Temple's inequality for the Bose–Hubbard model on a tetrahedron

The bonds ⟨ij⟩ are 1–2, 1–3, 1–4, 2–3, 2–4, 3–4. N bosons have H = −Σ t(bᵢ†bⱼ + bⱼ†bᵢ) + Σ U nᵢ(nᵢ − 1)/2. Enclose the lowest eigenvalue E₀ for
  (a) N = 5; t = 2; U = 3
  (b) N = 5; t = 3; U = −1

Bounds on energies and overlaps are rounded outwards (lower ones down, upper ones up). Percentages come from the rounded numbers as printed.

(a) Use the symmetric wavefunction ψ of the N positions, labelled by the sites' occupations. A hop from a site with n bosons then carries a factor n. No off-diagonal element is positive, so by Perron–Frobenius some ground state is nonnegative and has every symmetry. Up to the site permutations (1 2 3 4) and (1 2), the amplitudes (with their weights) are ψ₁ on 5000 (4), ψ₂ on 4100 (60), ψ₃ on 3200 (120), ψ₄ on 3110 (240), ψ₅ on 2210 (360), ψ₆ on 2111 (240). The weight w counts the configurations that share an amplitude, times N!/Π nᵢ!. H is symmetric for the squared norm Σ wψ², and ⟨H⟩ = Σ wψ(Hψ)/Σ wψ². On the amplitudes, H acts as
  (Hψ)₁ = 30ψ₁ − 30ψ₂
  (Hψ)₂ = −2ψ₁ + 14ψ₂ − 8ψ₃ − 16ψ₄
  (Hψ)₃ = −4ψ₂ + 6ψ₃ − 8ψ₄ − 12ψ₅
  (Hψ)₄ = −4ψ₂ − 4ψ₃ + 5ψ₄ − 12ψ₅ − 6ψ₆
  (Hψ)₅ = −4ψ₃ − 8ψ₄ − 4ψ₅ − 8ψ₆
  (Hψ)₆ = −6ψ₄ − 12ψ₅ − 9ψ₆

Delete row and column 5. What is left maps (3, 3, 2, 3, 5) to (0, −28, −24, −35, −63), so none of its levels is below the smallest entry-by-entry ratio of the second vector to the first (Barta). By interlacing, the second level of these equations is at least β = −63/5. Then ⟨(H − E₀)(H − β)⟩ ≥ 0 gives E₀ ≥ ⟨H⟩ − σ²/(β − ⟨H⟩), for a state of variance σ² with ⟨H⟩ < β (Temple), while E₀ ≤ ⟨H⟩.

ψ = (1, 2, 2, 3, 3, 4) has Hψ = (−30, −38, −56, −61, −76, −90), and
  ⟨ψ|ψ⟩ = 4 + 240 + 480 + 2160 + 3240 + 3840 = 9964
  ⟨ψ|Hψ⟩ = −120 − 4560 − 13440 − 43920 − 82080 − 86400 = −230520
  ⟨Hψ|Hψ⟩ = 3600 + 86640 + 376320 + 893040 + 2079360 + 1944000 = 5382960
So ⟨H⟩ = −230520/9964 ≤ −23.1352 and σ² = 5382960/9964 − (230520/9964)² ≈ 4.9994. In terms of the three sums, Temple's bound is (β⟨ψ|Hψ⟩ − ⟨Hψ|Hψ⟩)/(β⟨ψ|ψ⟩ − ⟨ψ|Hψ⟩), so E₀ ≥ [−(63/5)·(−230520) − 5382960]/[−(63/5)·9964 + 230520] ≥ −23.6099.

ψ = (4, 7, 9, 11, 13, 16) has Hψ = (−90, −158, −218, −261, −304, −366), and
  ⟨ψ|ψ⟩ = 64 + 2940 + 9720 + 29040 + 60840 + 61440 = 164044
  ⟨ψ|Hψ⟩ = −1440 − 66360 − 235440 − 689040 − 1422720 − 1405440 = −3820440
  ⟨Hψ|Hψ⟩ = 32400 + 1497840 + 5702880 + 16349040 + 33269760 + 32149440 = 89001360
So ⟨H⟩ = −3820440/164044 ≤ −23.2891 and σ² = 89001360/164044 − (3820440/164044)² ≈ 0.1627. Then E₀ ≥ [−(63/5)·(−3820440) − 89001360]/[−(63/5)·164044 + 3820440] ≥ −23.3044. This state's squared overlap with the ground state is at least (β − ⟨H⟩)/(β − E₀) (Eckart), and so by the lower bound at least 0.998.

Hence −23.3044 ≤ E₀ ≤ −23.2891, a gap of 0.058% of the trial energy's depth below the best unsymmetrized configuration (at 3). Numerically (uncertified) E₀ ≈ −23.2961, so the lower bound has 54% of the slack.

(b) Now
  (Hψ)₁ = −10ψ₁ − 45ψ₂
  (Hψ)₂ = −3ψ₁ − 12ψ₂ − 12ψ₃ − 24ψ₄
  (Hψ)₃ = −6ψ₂ − 13ψ₃ − 12ψ₄ − 18ψ₅
  (Hψ)₄ = −6ψ₂ − 6ψ₃ − 9ψ₄ − 18ψ₅ − 9ψ₆
  (Hψ)₅ = −6ψ₃ − 12ψ₄ − 17ψ₅ − 12ψ₆
  (Hψ)₆ = −9ψ₄ − 18ψ₅ − 19ψ₆

Delete row and column 5. What is left maps (4, 2, 1, 1, 1) to (−130, −72, −37, −36, −28), so β = −37.

ψ = (4, 3, 3, 3, 3, 3) has Hψ = (−175, −156, −147, −144, −141, −138), and
  ⟨ψ|ψ⟩ = 64 + 540 + 1080 + 2160 + 3240 + 2160 = 9244
  ⟨ψ|Hψ⟩ = −2800 − 28080 − 52920 − 103680 − 152280 − 99360 = −439120
  ⟨Hψ|Hψ⟩ = 122500 + 1460160 + 2593080 + 4976640 + 7157160 + 4570560 = 20880100
So ⟨H⟩ = −439120/9244 ≤ −47.5032 and σ² = 20880100/9244 − (439120/9244)² ≈ 2.2149. Then E₀ ≥ [−37·(−439120) − 20880100]/[−37·9244 + 439120] ≥ −47.7142.

ψ = (16, 13, 12, 12, 11, 11) has Hψ = (−745, −636, −576, −555, −535, −515), and
  ⟨ψ|ψ⟩ = 1024 + 10140 + 17280 + 34560 + 43560 + 29040 = 135604
  ⟨ψ|Hψ⟩ = −47680 − 496080 − 829440 − 1598400 − 2118600 − 1359600 = −6449800
  ⟨Hψ|Hψ⟩ = 2220100 + 24269760 + 39813120 + 73926000 + 103041000 + 63654000 = 306923980
So ⟨H⟩ = −6449800/135604 ≤ −47.5634 and σ² = 306923980/135604 − (6449800/135604)² ≈ 1.0985. Then E₀ ≥ [−37·(−6449800) − 306923980]/[−37·135604 + 6449800] ≥ −47.6675. This state's squared overlap with the ground state is at least 0.990.

Hence −47.6675 ≤ E₀ ≤ −47.5634, a gap of 0.28% of the trial energy's depth below the best unsymmetrized configuration (at −10). Numerically E₀ ≈ −47.5856, so the lower bound has 79% of the slack.